Certified bond orders and spin correlations of a C₁₂H₁₂ non-Kekulé diradical with one square in the Hubbard model

The molecule is C₁₂H₁₂, with the SMILES [CH2]C(=C)C1=C(C([CH2])=C)C(=C)C1=C. Its 12 carbons, numbered in that order, have one π orbital each, and the 12 bonds are 1–2–3, 4–5–6–7, 9–10, 11–12, 2–4, 4–11, 5–9, 6–8 and 9–11. The Hamiltonian is H = −t Σ hᵢⱼ + U Σ nᵢ↑nᵢ↓, where hᵢⱼ = Σσ (c†ᵢσ cⱼσ + h.c.) hops along a bond. Here t = 1 and U = 2, so energies are in units of t.

Consider the lowest state of this finite lattice model with 12 π electrons and total spin S = Sᶻ = 0, or the equal mixture if there are several. We bound its expectation values of 12 local operators X, such as h₉,₁₀, n₁↑n₁↓ and S₉·S₁₀. A bond's order is ⟨hᵢⱼ⟩/2.

Bounds are rounded outwards (lower ones down, upper ones up). Ratios and percentages come from the printed numbers.

The Hückel levels are ±2.499, ±1.662, ±1.496, ±0.757, ±0.425 and 0 (twice), so 12 free electrons leave an open shell, with two in the two orbitals at 0. A Lanczos vector of spin 0 over 853,776 determinants shows that the lowest singlet has ⟨H⟩ ≤ −9.1818, against −8.5166 for the best determinant found, a correlation energy of 0.6652. So that singlet's ⟨X⟩ lies between the least and greatest values over all moments that obey its ceiling on ⟨H⟩, make ⟨A†B⟩ a positive semidefinite matrix, and have ⟨A†Z⟩ = 0 for Z = Σnᵢ − 12 and the total Sᶻ and S⁺. They are also invariant under spin rotations, particle–hole conjugation and the eight permutations of the atoms that preserve H. A and B run over 1, cᵢσ, nᵢ, nᵢ↑nᵢ↓, cᵢ↑cᵢ↓ and the spins Sᵢ and the families below, together with adjoints, spin-rotated images and i ↔ j.

level | added | moments | ⟨H⟩ ≥ | room under the ceiling | room/correlation energy | seconds for all X
1 | nᵢ↓cᵢ↑ on the 12 atoms | 160 | −9.8508 | 0.6690 | 101% | 2.0
2 | Sᶻᵢcⱼ↑ + S⁻ᵢcⱼ↓ on the 12 bonds; Sᶻᵢcₖ↑ + S⁻ᵢcₖ↓ on the 16 pairs i, k two bonds apart | 574 | −9.2757 | 0.0939 | 14% | 11
3 | c†c and cc on all 66 pairs (the D, Q and G conditions); c†ⱼ↓cᵢ↑cᵢ↓ on the 12 bonds; nᵢcⱼ↑ on the 12 bonds | 1794 | −9.2356 | 0.0538 | 8.1% | 200
4 | stationarity conditions, ⟨[H, A†B]⟩ = 0, true of any eigenstate, for A and B of the form cᵢ↑ or nᵢ↓cᵢ↑ | 1794 | −9.2307 | 0.0489 | 7.4% | 190

Each end of each interval on ⟨X⟩ has its own verified certificate.

X | level 1 | level 2 | level 3 | level 4 | symmetry-averaged trial state
h₁₂ | [0.75, 1.41] | [1.01, 1.29] | [1.061, 1.262] | [1.130, 1.214] | 1.184
h₂₄ | [0.10, 1.47] | [0.55, 1.11] | [0.607, 1.020] | [0.710, 0.890] | 0.789
h₄₅ | [−0.18, 1.84] | [0.76, 1.51] | [0.882, 1.444] | [1.005, 1.331] | 1.224
h₄,₁₁ | [0.05, 1.51] | [0.47, 1.04] | [0.531, 0.950] | [0.625, 0.838] | 0.726
h₉,₁₀ | [0.66, 1.93] | [1.27, 1.74] | [1.354, 1.703] | [1.460, 1.620] | 1.569
h₉,₁₁ | [−0.38, 1.56] | [0.26, 1.00] | [0.355, 0.907] | [0.531, 0.727] | 0.615
h₉,₁₀ − h₉,₁₁ | [−0.69, 2.01] | [0.37, 1.38] | [0.516, 1.276] | [0.758, 1.059] | 0.954
n₁↑n₁↓ | [0.021, 0.170] | [0.070, 0.136] | [0.0780, 0.1275] | [0.0948, 0.1113] | 0.1039
n₂↑n₂↓ | [0.07, 0.34] | [0.143, 0.227] | [0.1526, 0.2160] | [0.1797, 0.1949] | 0.1865
S₁·S₃ | [−0.72, 0.72] | [−0.014, 0.186] | [0.055, 0.177] | [0.062, 0.163] | 0.155
S₉·S₁₀ | [−0.69, 0.69] | [−0.495, −0.295] | [−0.475, −0.327] | [−0.431, −0.370] | −0.408
S₉·S₁₁ | [−0.67, 0.67] | [−0.20, 0.05] | [−0.159, 0.024] | [−0.133, 0.011] | −0.056

Level 2 proves that bond 9–10 has a higher order than 9–11. Level 3 proves that the spins on atoms 1 and 3 are ferromagnetically correlated. Subtracting level 4's intervals of h₉,₁₀ and h₉,₁₁ would give [0.733, 1.089], 1.18 times as wide as bounding the difference itself. Stationarity narrows the intervals by 17% for S₁·S₃ up to 76% for n₂↑n₂↓.

A worse trial state raises the ceiling. At level 3 the interval for h₉,₁₁ then grows like this:

ceiling raised by | room | interval | width/√room
0 | 0.0538 | [0.355, 0.907] | 2.4
0.05 | 0.1038 | [0.246, 1.012] | 2.4
0.2 | 0.2538 | [0.025, 1.217] | 2.4
0.8 | 0.8538 | [−0.498, 1.643] | 2.3

From the first row to the third, the width goes as the room to the power 0.50, near the ½ expected if the least energy at fixed ⟨X⟩ is quadratic in ⟨X⟩.